Anticommuting sets for the Majorana–Hubbard model on an infinite chain of linked squares

The γᵢ are Hermitian, with γᵢγⱼ + γⱼγᵢ = 2δᵢⱼ, and both fermion parities are allowed. A string is a Hermitian product such as iγ₁γ₂, and squares to 1. H is the sum of h over all shifts of the site numbers by multiples of 4. Enclose the ground-state energy per cell, e₀, for
  (a) h = 2iγ₁γ₂ + 2iγ₁γ₃ + iγ₂γ₄ + iγ₃γ₄ + iγ₄γ₅ + γ₁γ₂γ₃γ₄
  (b) h = iγ₁γ₂ + iγ₁γ₃ + iγ₂γ₄ + iγ₃γ₄ + 2iγ₄γ₅ + 2γ₁γ₂γ₃γ₄
  (c) h = 3iγ₁γ₂ + 3iγ₁γ₃ + 2iγ₂γ₄ + 2iγ₃γ₄ + 3iγ₄γ₅ − 2γ₁γ₂γ₃γ₄

Bounds are rounded outwards (lower ones down, upper ones up). Percentages come from the rounded numbers as printed.

(a) Giving each term its own lowest eigenvalue, e₀ ≥ −8. After averaging the state over shifts, a string and its shifts have the same mean. These terms anticommute:
  iγ₁γ₂ with iγ₁γ₃, iγ₂γ₄
  iγ₁γ₃ with iγ₃γ₄
  iγ₂γ₄ with iγ₃γ₄, iγ₄γ₅
  iγ₃γ₄ with iγ₄γ₅
  iγ₄γ₅ with γ₁γ₂γ₃γ₄, iγ₅γ₆, iγ₅γ₇, γ₅γ₆γ₇γ₈
A sum Σ aP of mutually anticommuting strings squares to Σ a², so it is at least −√(Σ a²). Splitting the terms into such groups,
  iγ₂γ₄ + iγ₃γ₄ ≥ −√(1 + 1) = −√2
  iγ₄γ₅ + 2iγ₅γ₆ + 2iγ₅γ₇ ≥ −√(1 + 4 + 4) = −3
  γ₁γ₂γ₃γ₄ ≥ −1
and e₀ ≥ −4 − √2 ≥ −5.4143.

Putting a = ⟨P⟩ gives Σ⟨P⟩² ≤ 1 on any such set. These inequalities can be added with weights, even where the sets overlap. The weighted sets
  3 × {iγ₂γ₄, iγ₃γ₄, iγ₄γ₅}
  2 × {iγ₄γ₅, γ₁γ₂γ₃γ₄}
  6 × {iγ₄γ₅, iγ₅γ₆, iγ₅γ₇}
add up to 6⟨iγ₁γ₂⟩² + 6⟨iγ₁γ₃⟩² + 3⟨iγ₂γ₄⟩² + 3⟨iγ₃γ₄⟩² + 11⟨iγ₄γ₅⟩² + 2⟨γ₁γ₂γ₃γ₄⟩² ≤ 11. By Cauchy–Schwarz, with each squared coupling divided by its coefficient in that sum,
  ⟨h⟩² ≤ 11·(4/6 + 4/6 + 1/3 + 1/3 + 1/11 + 1/2) = 57/2,
so e₀ ≥ −√114/2 ≥ −5.3386.

For an upper bound, start from the uniform mixture with iγ₁γ₂ = γ₁γ₂γ₃γ₄ = −1, repeated every four sites. With c = cos θ and s = sin θ, U = exp(iθG/2) has U†PU = cP + i·sPG if P anticommutes with G. Apply U, with all its repeats, in turn for
  G = iγ₁γ₄, c₁ = 24/25, s₁ = 7/25
  G = iγ₄γ₆, c₂ = 40/41, s₂ = 9/41
Only products of the fixed strings have nonzero means in the starting state, so ⟨iγ₁γ₂⟩ = ⟨iγ₃γ₄⟩ = −c₁c₂ = −192/205, ⟨iγ₁γ₃⟩ = −s₁ = −7/25, ⟨iγ₂γ₄⟩ = s₁c₂² = 448/1681, ⟨iγ₄γ₅⟩ = −c₁s₂ = −216/1025, ⟨γ₁γ₂γ₃γ₄⟩ = −c₂² = −1600/1681. This gives ⟨h⟩ = 2·(−192/205) + 2·(−7/25) + 448/1681 − 192/205 − 216/1025 − 1600/1681 ≤ −4.2657.

Hence −5.3386 ≤ e₀ ≤ −4.2657, a gap of 25% of the trial energy's depth below the spectrum's mean (at 0). A ring of 16 sites gives −4.276 (uncertified).

(b) Term by term, e₀ ≥ −8. Grouping the terms,
  iγ₁γ₂ + iγ₁γ₃ ≥ −√(1 + 1) = −√2
  iγ₂γ₄ + iγ₃γ₄ ≥ −√(1 + 1) = −√2
  2γ₁γ₂γ₃γ₄ + 2iγ₄γ₅ ≥ −√(4 + 4) = −2√2
and e₀ ≥ −4√2 ≥ −5.6569.

The weighted sets
  2 × {iγ₂γ₄, iγ₃γ₄, iγ₄γ₅}
  3 × {iγ₄γ₅, γ₁γ₂γ₃γ₄}
  2 × {iγ₄γ₅, iγ₅γ₆, iγ₅γ₇}
add up to 2⟨iγ₁γ₂⟩² + 2⟨iγ₁γ₃⟩² + 2⟨iγ₂γ₄⟩² + 2⟨iγ₃γ₄⟩² + 7⟨iγ₄γ₅⟩² + 3⟨γ₁γ₂γ₃γ₄⟩² ≤ 7. By Cauchy–Schwarz,
  ⟨h⟩² ≤ 7·(1/2 + 1/2 + 1/2 + 1/2 + 4/7 + 4/3) = 82/3,
so e₀ ≥ −5.2282.

For an upper bound, start from the uniform mixture with iγ₁γ₂ = γ₁γ₂γ₃γ₄ = −1, repeated every four sites. Apply U, with all its repeats, for
  G = iγ₄γ₆, c₁ = 24/25, s₁ = 7/25
Then ⟨iγ₁γ₂⟩ = ⟨iγ₃γ₄⟩ = −c₁ = −24/25, ⟨iγ₁γ₃⟩ = ⟨iγ₂γ₄⟩ = 0, ⟨iγ₄γ₅⟩ = −s₁ = −7/25, ⟨γ₁γ₂γ₃γ₄⟩ = −c₁² = −576/625. This gives ⟨h⟩ = −24/25 − 24/25 + 2·(−7/25) + 2·(−576/625) = −4.3232.

Hence −5.2282 ≤ e₀ ≤ −4.3232, a gap of 21% of the trial energy's depth below the spectrum's mean (at 0). A ring of 16 sites gives −4.353.

(c) Term by term, e₀ ≥ −15. Grouping the terms,
  2iγ₂γ₄ + 2iγ₃γ₄ ≥ −√(4 + 4) = −2√2
  3iγ₄γ₅ + 3iγ₅γ₆ + 3iγ₅γ₇ ≥ −√(9 + 9 + 9) = −3√3
  −2γ₁γ₂γ₃γ₄ ≥ −2
and e₀ ≥ −2 − 2√2 − 3√3 ≥ −10.0246.

The weighted sets
  4 × {iγ₂γ₄, iγ₃γ₄, iγ₄γ₅}
  3 × {iγ₄γ₅, γ₁γ₂γ₃γ₄}
  6 × {iγ₄γ₅, iγ₅γ₆, iγ₅γ₇}
add up to 6⟨iγ₁γ₂⟩² + 6⟨iγ₁γ₃⟩² + 4⟨iγ₂γ₄⟩² + 4⟨iγ₃γ₄⟩² + 13⟨iγ₄γ₅⟩² + 3⟨γ₁γ₂γ₃γ₄⟩² ≤ 13. By Cauchy–Schwarz,
  ⟨h⟩² ≤ 13·(9/6 + 9/6 + 4/4 + 4/4 + 9/13 + 4/3) = 274/3,
so e₀ ≥ −9.5569.

For an upper bound, start from the state with iγ₁γ₃ = iγ₂γ₄ = −1, repeated every four sites. Apply U, with all its repeats, in turn for
  G = iγ₂γ₅, c₁ = 24/25, s₁ = −7/25
  G = iγ₂γ₃, c₂ = 40/41, s₂ = −9/41
Then ⟨iγ₁γ₂⟩ = c₁s₂ = −216/1025, ⟨iγ₁γ₃⟩ = ⟨iγ₂γ₄⟩ = −c₁c₂ = −192/205, ⟨iγ₃γ₄⟩ = −c₁s₂ = 216/1025, ⟨iγ₄γ₅⟩ = s₁ = −7/25, ⟨γ₁γ₂γ₃γ₄⟩ = c₁² = 576/625. This gives ⟨h⟩ = 3·(−216/1025) + 3·(−192/205) + 2·(−192/205) + 2·(216/1025) + 3·(−7/25) − 2·(576/625) ≤ −7.5768.

Hence −9.5569 ≤ e₀ ≤ −7.5768, a gap of 26% of the trial energy's depth below the spectrum's mean (at 0). A ring of 16 sites gives −7.669.